A band-filling lower bound for the Kondo lattice model on the kagome lattice at n = 1

Spin-½ electrons move on an infinite two-dimensional lattice with sites A, B and C in each cell. Each site i also has a localized spin ½, labelled i′. Each cell's bonds, with the far end's cell offset in brackets, are A–B, A–C, B–C, B–A(1,0), C–A(0,1), B–C(1,−1). Each site has four bonds.

  H = −Σ_bonds t T_ij + Σ_sites J_K S_i·S_i′,

with T_ij = Σ_σ (c†_iσ c_jσ + h.c.), n_i = n_i↑ + n_i↓ and S_i the spin at i. Here t = 1 and J_K = 1. There is n = 1 electron per site, and e is the ground-state energy per site. How well does Pauli's principle for composite fermions bound e?

Bounds are rounded outwards (lower ones down, upper ones up). Gaps and percentages come from the printed numbers.

All sites are equivalent, so a ground state averaged over lattice symmetries and spin rotations has ⟨n_iσ⟩ = 1/2. Let F_i = (S_i′·σ)c_i, with σ the Pauli matrices, and y = S_i·S_i′. Summed over spin, c†F = 2y and F†F = (3/4)n_i − 2y. The mean anticommutators are 1 for c and 3/4 − 2⟨y⟩ for F, with no cross term, and ⟨y⟩ ≥ −3/4 makes the latter at most 9/4. For any μ and λ, H − (μ − 3λ/4)N is a quadratic form in (c, F), and each level ε of the hopping matrix gives it the block [[ε − μ, 0.25 + λ/2], [0.25 + λ/2, λ]]. Since 0 ≤ A†A ≤ {A, A†} for any sum A of these operators, the matching block of occupations lies between 0 and diag(1, 9/4). Its least energy f is the sum of the negative eigenvalues of that diagonal matrix times the form's block. They solve E² − τE + D = 0, with τ the product's trace and D its determinant. With both spins,
  e ≥ μ − 0.75λ + 2 avg f(ε),
where avg is the mean over the levels.

At wave vector k the levels solve ε³ − (6 + 2 cos k₁ + 2 cos k₂ + 2 cos(k₁ − k₂))ε + 4 + 4 cos k₁ + 4 cos k₂ + 4 cos(k₁ − k₂) = 0. Let w sum the products of t over the walks of j steps from A to each site. By j:
    1: 1 on B(−1,0), C(0,−1), B, C. Σw² = 4.
    2: 4 on A; 1 on A(−1,0), B(−1,0), C(−1,0), B(−1,1), A(0,−1), B(0,−1), C(0,−1), B, C, A(0,1), C(1,−1), A(1,0). Σw² = 28.
    3: 7 on 4 sites; 4 on A; 2 on 10 sites; 1 on 12 sites. Σw² = 264.
    4: 28 on A; 15 on 4 sites; 12 on 4 sites; 11 on 4 sites; 6 on A(−1,1), A(1,−1); 4 on 8 sites; 3 on 4 sites; 2 on A(−1,−1), A(1,1); 1 on 16 sites. Σw² = 3004.
    5: 66 on 4 sites; 60 on A; 36 on 4 sites; 34 on 4 sites; 32 on A(−1,1), A(1,−1); 20 on 8 sites; 17 on 4 sites; 8 on A(−1,−1), A(1,1); 6 on 4 sites; 5 on 8 sites; 4 on 4 sites; 2 on 10 sites; 1 on 12 sites. Σw² = 37824.
    6: 264 on A; 196 on 4 sites; 152 on 4 sites; 139 on 4 sites; 112 on A(−1,1), A(1,−1); 79 on 8 sites; 63 on 4 sites; 44 on A(−1,−1), A(1,1); 32 on 4 sites; 29 on 8 sites; 24 on 4 sites; 12 on A(−2,2), A(2,−2); 11 on 8 sites; 7 on 8 sites; 5 on 4 sites; 3 on 4 sites; 2 on 8 sites; 1 on 16 sites. Σw² = 502784.
The moment M_j = avg ε^j is (−1)^j w at the start, and M_2j = Σw². These and longer walks give M_1 = 0, M_2 = 4, M_3 = −4, M_4 = 28, M_5 = −60, M_6 = 264, M_7 = −784 and M_8 = 3004.

A site's |t| add up to 4, so x = ε/4 lies in [−1, 1], and any polynomial p(x) ≤ f there gives a bound. It suffices that p ≤ 0, p ≤ τ and p² − τp + D ≥ 0, which exact root isolation confirms. The mean of x^j is M_j/4^j, shown rounded where it is long.
  μ = −0.1, λ = 0: τ = ε + 0.1, D = −0.140625, p = −1.871x² + 1.906x − 0.552, and −0.1 + 2(−0.552 − 1.871 × 0.25) gives e ≥ −2.1395.
  μ = 0.6, λ = 0.1: τ = ε − 0.375, D = 0.225ε − 0.3375, p = −0.809x⁴ − 2.018x³ − 1.87x² + 3.161x − 0.827, and 0.525 + 2(−0.827 − 1.87 × 0.25 − 2.018 × (−0.0625) − 0.809 × 0.10938) gives e ≥ −1.9888.
  μ = 0.6, λ = 0.1: τ = ε − 0.375, D = 0.225ε − 0.3375, p = 1.09x⁶ + 1.818x⁵ − 0.529x⁴ − 2.731x³ − 2.074x² + 3.234x − 0.809, and 0.525 + 2(−0.809 − 2.074 × 0.25 − 2.731 × (−0.0625) − 0.529 × 0.10938 + 1.818 × (−15/256) + 1.09 × 33/512) gives e ≥ −1.9769.
For the last, with each entry rounded from its exact value:
ε | τ | D | roots | f | p
−4 | −4.375 | −1.238 | −4.642, 0.267 | −4.642 | −4.643
−3 | −3.375 | −1.013 | −3.652, 0.277 | −3.652 | −3.654
−2 | −2.375 | −0.788 | −2.670, 0.295 | −2.670 | −2.676
−1 | −1.375 | −0.563 | −1.705, 0.330 | −1.705 | −1.708
0 | −0.375 | −0.338 | −0.798, 0.423 | −0.798 | −0.809
1 | 0.625 | −0.113 | −0.146, 0.771 | −0.146 | −0.173
2 | 1.625 | 0.113 | 0.072, 1.553 | 0 | −0.011
3 | 2.625 | 0.338 | 0.136, 2.489 | 0 | −0.244
4 | 3.625 | 0.563 | 0.162, 3.463 | 0 | −0.001

Upper bounds come from trial states. Uncorrelated sites, filled at random so as to minimize just the on-site terms, have energy −0.75. A Fermi sea among frozen local spins (a net spin of 0.06 per site) gives e ≤ −1.7433. Separate strips holding 5/6 of the bonds, in matrix-product states of bond dimension 50, give e ≤ −1.6211. A gap is the distance from a lower bound to −1.7433, relative to the energy −0.75 + 1.7433 = 0.9933 gained over the uncorrelated sites.

Higher degrees use longer walks:
highest degree allowed | μ | λ | lower bound | gap | seconds
2 | −0.1 | 0 | −2.1395 | 40% | 0.2
4 | 0.6 | 0.1 | −1.9888 | 25% | 0.1
6 | 0.6 | 0.1 | −1.9769 | 24% | 0.2
8 | 0.38 | 0.05 | −1.9253 | 18% | 0.2
12 | 0.42 | 0.05 | −1.9209 | 18% | 0.3
16 | 0.4 | 0.05 | −1.9207 | 18% | 0.6
24 | 0.41 | 0.05 | −1.9203 | 18% | 1

Bounding the two parts of H separately gives −1.7350 for the free band (at degree 24) and −0.75 for the on-site term, or −2.4850 together, a gap of 75%. The table's last row closes 76% of that. With λ = 0, which leaves out the identity for F†F, degree 24 gives −1.9530 in place of −1.9203.

Anderson's bound instead spreads one cell of H − μN over equivalent terms of an operator h on the sites A00 B00 C00 A01, numbered from 1, and takes its lowest level over all particle numbers. Sites are named by position, so B10 is site B of cell (1,0). The best weights, at μ = 1.13, round to
  h = −1.34 T_12 − 3.96(T_13 + T_23)/2 − 0.7 T_34 + 0.81(S_1·S_1′ + S_2·S_2′)/2 + 2.08 S_3·S_3′ + 0.11 S_4·S_4′ − 2.32(n_1 + n_2)/2 − 1.15 n_3 + 0.08 n_4.
With 0, 1, 2, … electrons the lowest levels are about 0.00, −5.46, −9.60, −9.988, −10.004, −9.989, −9.61, −9.06, −6.78. The proved minimum gives e ≥ [−10.0039 + 1.13 × 3]/3 ≥ −2.2047. A separate certificate, not shown, has less rounded coefficients, and its own minimum over all particle numbers gives −2.2041.
Below, J_K varies, and new upper bounds are from mean-field states or uncorrelated sites.
J_K | separate parts | degree 24 | cluster | upper bound
0.25 | −1.9225 | −1.7525 | −2.0465 | −1.7295
0.5 | −2.1100 | −1.7894 | −2.0956 | −1.7321
1 | −2.4850 | −1.9203 | −2.2041 | −1.7433
2 | −3.2350 | −2.3281 | −2.4893 | −1.7871
4 | −4.7350 | −3.4777 | −3.4873 | −3.0000
The cluster never beats the degree-24 bound here.

Result: −1.9203 ≤ e ≤ −1.7433, a gap of 18%. The lower bound comes from band filling at degree 24, by a separate certificate that is not shown.